Sums of squares for the XY Kondo necklace

Each cell n ∈ ℤ has two spins ½, with Pauli matrices (Xₙ, Yₙ, Zₙ) and (X′ₙ, Y′ₙ, Z′ₙ), and

H = Σₙ [XₙXₙ₊₁ + YₙYₙ₊₁ + 0.75 (XₙX′ₙ + YₙY′ₙ + ZₙZ′ₙ)].

Bound the ground-state energy per cell, e, by writing H as a constant plus squares.

Bounds are rounded outwards (lower ones down, upper ones up), but values after ≈ are rounded to the nearest. Gaps come from the printed numbers.

Term by term, e ≥ −4.25. Anticommuting terms do better: (X₁X₂ + Y₂Y₃ + 0.75Z₂Z′₂)² = 2.5625, which leaves 0.75X₁X′₁ and 0.75Y₁Y′₁, so e ≥ −√2.5625 − 0.75 − 0.75 ≥ −3.101.

A square A†A has a nonnegative mean, and a Pauli string's lies in [−1, 1]. Write ≃ for equality once summed over translates.
A = 2 + 2X₁X′₁ + Y₁Y₂ has A†A = 9 + 8X₁X′₁ + 4Y₁Y₂.
B = 11 + 6Z₂Z′₂ + 5Y₁Y₂ + 8X₂X₃ has B†B = 246 + 132Z₂Z′₂ + 110Y₁Y₂ + 176X₂X₃ ≃ 246 + 132Z₁Z′₁ + 176X₁X₂ + 110Y₁Y₂.
The summand of H is then ≃ (3/32) A†A + (1/176) B†B − 789/352 + (3/4) Y₁Y′₁, so e ≥ −789/352 − 3/4 = −1053/352 ≈ −2.9915.

A better choice:
C = 1 + X₁X′₁ + Y₁Y′₁ − Z₁Z′₁ has C†C = 4 + 4X₁X′₁ + 4Y₁Y′₁ − 4Z₁Z′₁.
D = 4 + 3Z₂Z′₂ + 2X₁X₂ + 2Y₂Y₃ has D†D = 33 + 24Z₂Z′₂ + 16X₁X₂ + 16Y₂Y₃ ≃ 33 + 24Z₁Z′₁ + 16X₁X₂ + 16Y₁Y₂.
The summand of H is then ≃ 0.1875 C†C + 0.0625 D†D − 2.8125, so e ≥ −2.8125.

A better choice:
E = 11 + 3Z′₁Z₂ + 4X₂X′₂ + 4Y₂Y′₂ + Z₂Z′₂ + 4Z₁Z₂ + 3X₂X₃ + 3Y₂Y₃ has E†E = 197 + 24Z₁Z′₁ + 66Z′₁Z₂ + 80X₂X′₂ + 80Y₂Y′₂ − 10Z₂Z′₂ + 24X′₂X₃ + 24Y′₂Y₃ + 88Z₁Z₂ + 6Z′₁Z′₂ + 66X₂X₃ + 66Y₂Y₃ − 18Z₂Z₃ + 8Z₁Z′₂ ≃ 197 + 80X₁X′₁ + 80Y₁Y′₁ + 14Z₁Z′₁ + 24X′₁X₂ + 24Y′₁Y₂ + 66Z′₁Z₂ + 66X₁X₂ + 66Y₁Y₂ + 70Z₁Z₂ + 6Z′₁Z′₂ + 8Z₁Z′₂.
F = 11 + 5Z₁Z′₁ − 3X′₁X₂ − 3Y′₁Y₂ − 9Z′₁Z₂ + 2Z₂Z′₂ + 5X₁X₂ + 5Y₁Y₂ − 10Z₁Z₂ has F†F = 399 − 30X₁X′₁ − 30Y₁Y′₁ + 290Z₁Z′₁ − 120X′₁X₂ − 120Y′₁Y₂ − 316Z′₁Z₂ + 44Z₂Z′₂ + 210X₁X₂ + 210Y₁Y₂ − 360Z₁Z₂ − 36Z′₁Z′₂ − 40Z₁Z′₂ + 20Z₁Z′₁Z₂Z′₂ ≃ 399 − 30X₁X′₁ − 30Y₁Y′₁ + 334Z₁Z′₁ − 120X′₁X₂ − 120Y′₁Y₂ − 316Z′₁Z₂ + 210X₁X₂ + 210Y₁Y₂ − 360Z₁Z₂ − 36Z′₁Z′₂ − 40Z₁Z′₂ + 20Z₁Z′₁Z₂Z′₂.
The summand of H is then ≃ (1/108) E†E + (1/540) F†F − 346/135 + (7/108) X₁X′₁ + (7/108) Y₁Y′₁ + (1/540) Z₁Z′₁ − (7/270) Z′₁Z₂ + (1/54) Z₁Z₂ + (1/90) Z′₁Z′₂ − (1/27) Z₁Z′₁Z₂Z′₂, so e ≥ −301/108 ≈ −2.7870, after subtracting the sizes of the leftover strings.

Matrix-product states of bond dimension χ give e ≤ −2.456 (χ = 2), −2.576 (χ = 4) and −2.579 (χ = 8 to 32). From its unrounded means, the best has ⟨E†E⟩ = 7.8 and ⟨F†F⟩ = 33.7. With their weights these contribute 0.072 + 0.062 = 0.134 to its excess of about 0.208 over −301/108, and the leftover strings the rest. The best product state found has −1.750, which puts the correlation energy at about 0.829. Gaps to −2.579 below are fractions of that.

A semidefinite program finds the best squares built from all strings, of limited length, in a window of sites (ordered 1, 1′, 2, …), with leftover terms of H bounded by their size:

most factors | most sites spanned | window | strings | e ≥ | gap | time
1 | 1 | 4 | 13 | −4.25 | 202% | 0.01 s
1 | 1 | 12 | 37 | −4.25 | 202% | 0.01 s
2 | 2 | 4 | 40 | −2.896 | 38% | 0.01 s
2 | 2 | 10 | 112 | −2.678 | 12% | 0.06 s
2 | 3 | 6 | 100 | −2.669 | 11% | 0.05 s
3 | 3 | 4 | 112 | −2.896 | 38% | 0.03 s
3 | 3 | 6 | 208 | −2.656 | 9.3% | 0.2 s
2 | 3 | 10 | 184 | −2.614 | 4.2% | 0.4 s
3 | 3 | 8 | 304 | −2.611 | 3.9% | 2 s
3 | 4 | 6 | 397 | −2.656 | 9.3% | 0.8 s
4 | 4 | 6 | 640 | −2.656 | 9.3% | 2 s

So −2.611 ≤ e ≤ −2.579. The lower bound comes from the row (3, 3, 8), by a separate certificate that is not printed.

uncertified mean | best row's optimum | trial state
XₙXₙ₊₁ | −0.371 | −0.322
YₙYₙ₊₁ | −0.371 | −0.322
XₙX′ₙ | −0.868 | −0.891
YₙY′ₙ | −0.868 | −0.891
ZₙZ′ₙ | −0.756 | −0.797
X′ₙXₙ₊₁ | 0.336 | 0.296
Y′ₙYₙ₊₁ | 0.336 | 0.296
Z′ₙZₙ₊₁ | 0.031 | 0.033
ZₙZₙ₊₁ | −0.146 | −0.126